The vertical singlet–triplet gap of pyridine-2-thione, by partitioning

Pyridine-2-thione, C₅H₅NS, is the planar ring NH–C(S)–CH–CH–CH–CH, numbered 1 to 6 in that order, with S7 on C2. The ring atoms lie on a circle in the yz plane, with z pointing from its centre to N1 and numbers increasing from +z towards +y, and outside bonds are radial. It has N1–C2 = 1.38, C2–C3 = 1.44, C3–C4 = 1.37, C4–C5 = 1.43, C5–C6 = 1.37, C6–N1 = 1.36, C2–S7 = 1.68, N–H = 1.01 and C–H = 1.09 Å. Ĥ is the Coulomb Hamiltonian of 8 π electrons (50 more are frozen) in 7 orbitals: π₁² π₂² π₃² π₄² of Hartree–Fock (RHF) in cc-pVDZ, and the 3 virtual π combinations closest to the STO-3G space. Its rounded integrals define a finite-basis problem, not the continuum one. Energies are in mEh, with totals counted from E(RHF) = −644.241 Eh. The Fock levels are π₁ −603 (49% on N1), π₂ −434 (36% on C4), π₃ −408 (24% on C2), π₄ −279 (57% on S7), π₅ 156 (32% on C4), π₆ 214 and π₇ 401 (24% on C4). Percentages are uncertified weights of orbitals on atoms and, below, of vectors in excitations i → a of the RHF determinant (only the largest are listed). The active orbitals are then relaxed to minimize the mean energy of the two states below (CASSCF), and keep their names.

Bound G = E(triplet) − E(singlet) between the lowest states of each spin in these orbitals (labels in Cs), from growing sets of perturbatively selected configurations. Bounds are rounded outwards. Widths are taken from the printed bounds; other table entries, intermediate steps and diagnostics use unrounded values.

As an exception, the bounds on G come from the printed bounds on the two energies. The Ritz bound U is rounded up.

Each set starts from the heaviest configuration in its spin's lowest state, as found by an untimed diagonalization. The kept configurations give a Ritz bound U, with residual r. Replacing Ĥ's block among the others by anything smaller gives a lower bound, as a small Schur complement. Two choices are a flat floor q, and a scaled diagonal U + κ(D − U), with D each configuration's mean energy. The best q and κ are found from that whole block, and proved by Cholesky factorizations. For small r, the scaled bound is usually about U − e₂/κ, where e₂ = Σr²/(D − U) is the second-order correction.

The singlet (490 ¹A′ states) starts from RHF's occupations. Its largest second-order terms are 5.66 (π₂² → π₅²), 5.52 (π₂ π₃ → π₅ π₆) and 4.71 (π₃² → π₆²). With a residual norm of 215.44 and q = 81, the flat bound is 41.67 − √(39.33² + 215.44²) ≈ −177.4.
kept | ms | U | ‖r‖ | q | flat bound | e₂ | κ | scaled bound | state that limits κ
1 | 48 | 2.4 | 215 | 81 | −177.4 | 61.4 | 0.21 | −146.0 | 50% π₄ → π₅
5 | 49 | −10.9 | 195 | 106 | −158.0 | 45.6 | 0.31 | −115.5 | 46% π₄ → π₅
15 | 47 | −28.6 | 169 | 123 | −148.5 | 30.8 | 0.36 | −103.0 | 35% π₄ → π₅
44 | 48 | −54.1 | 103 | 210 | −100.6 | 9.31 | 0.49 | −75.2 | 20% π₂ → π₆
104 | 57 | −61.7 | 63.6 | 233 | −79.7 | 2.77 | 0.56 | −67.4 | 5.6% π₂ π₃ π₄² → π₅² π₆²
220 | 93 | −64.4 | 33.2 | 251 | −70.5 | 0.685 | 0.64 | −65.7 | 6.0% π₁ π₄² → π₅ π₆²
With 104 kept, the scaled bound is 2.2 under the uncertified −65.155, and the flat one 15. Plain U − e₂ is no bound: with 1 kept it gives −59.0, above that −65.155.

The triplet (588 ³A′ states) starts from π₄ → π₅. Left outside is a state that is 65% π₄ → π₆, too low for a useful κ. With a residual norm of 209.66 and q = 77, the flat bound is 98.98 − √(21.98² + 209.66²) ≈ −111.9.
kept | ms | U | ‖r‖ | q | flat bound | e₂ | κ | scaled bound | state that limits κ
1 | 38 | 121.0 | 210 | 77 | −111.9 | – | – | – | 65% π₄ → π₆
5 | 72 | 104.7 | 195 | 133 | −82.7 | 56.9 | 0.12 | −56.5 | 66% π₂ → π₅
16 | 71 | 85.6 | 171 | 142 | −71.4 | 38.4 | 0.22 | −25.4 | 58% π₂ → π₅
50 | 72 | 64.6 | 133 | 253 | −22.4 | 20.0 | 0.43 | 16.9 | 19% π₂ π₄ → π₅ π₆
123 | 91 | 48.3 | 82.6 | 391 | 23.2 | 5.89 | 0.55 | 35.8 | 5.3% π₁ π₂ π₄ → π₅² π₆
269 | 140 | 42.8 | 43.5 | 487 | 37.2 | 1.31 | 0.66 | 40.5 | 6.1% π₁ π₂² π₃ → π₅² π₆²
With 123 kept, the scaled bound is 5.5 under the uncertified 41.262, and the flat one 18. Plain U − e₂ is no bound: with 5 kept it gives 47.8, above that 41.262. Ignoring the signs outside the kept 123, as Gershgorin's discs do, would cut κ from 0.55 to −0.78.

Row by row, with the better lower bound, G lies in [−114.3, 267.0], [−45.6, 220.2], [3.2, 188.6], [71.0, 139.8], [97.5, 115.7] and [104.9, 108.5]. The last is [2.854, 2.953] eV, with a width of 3.4% of the uncertified |G| = 106.4 mEh. In this space the singlet is lower, as row 3 is the first to show.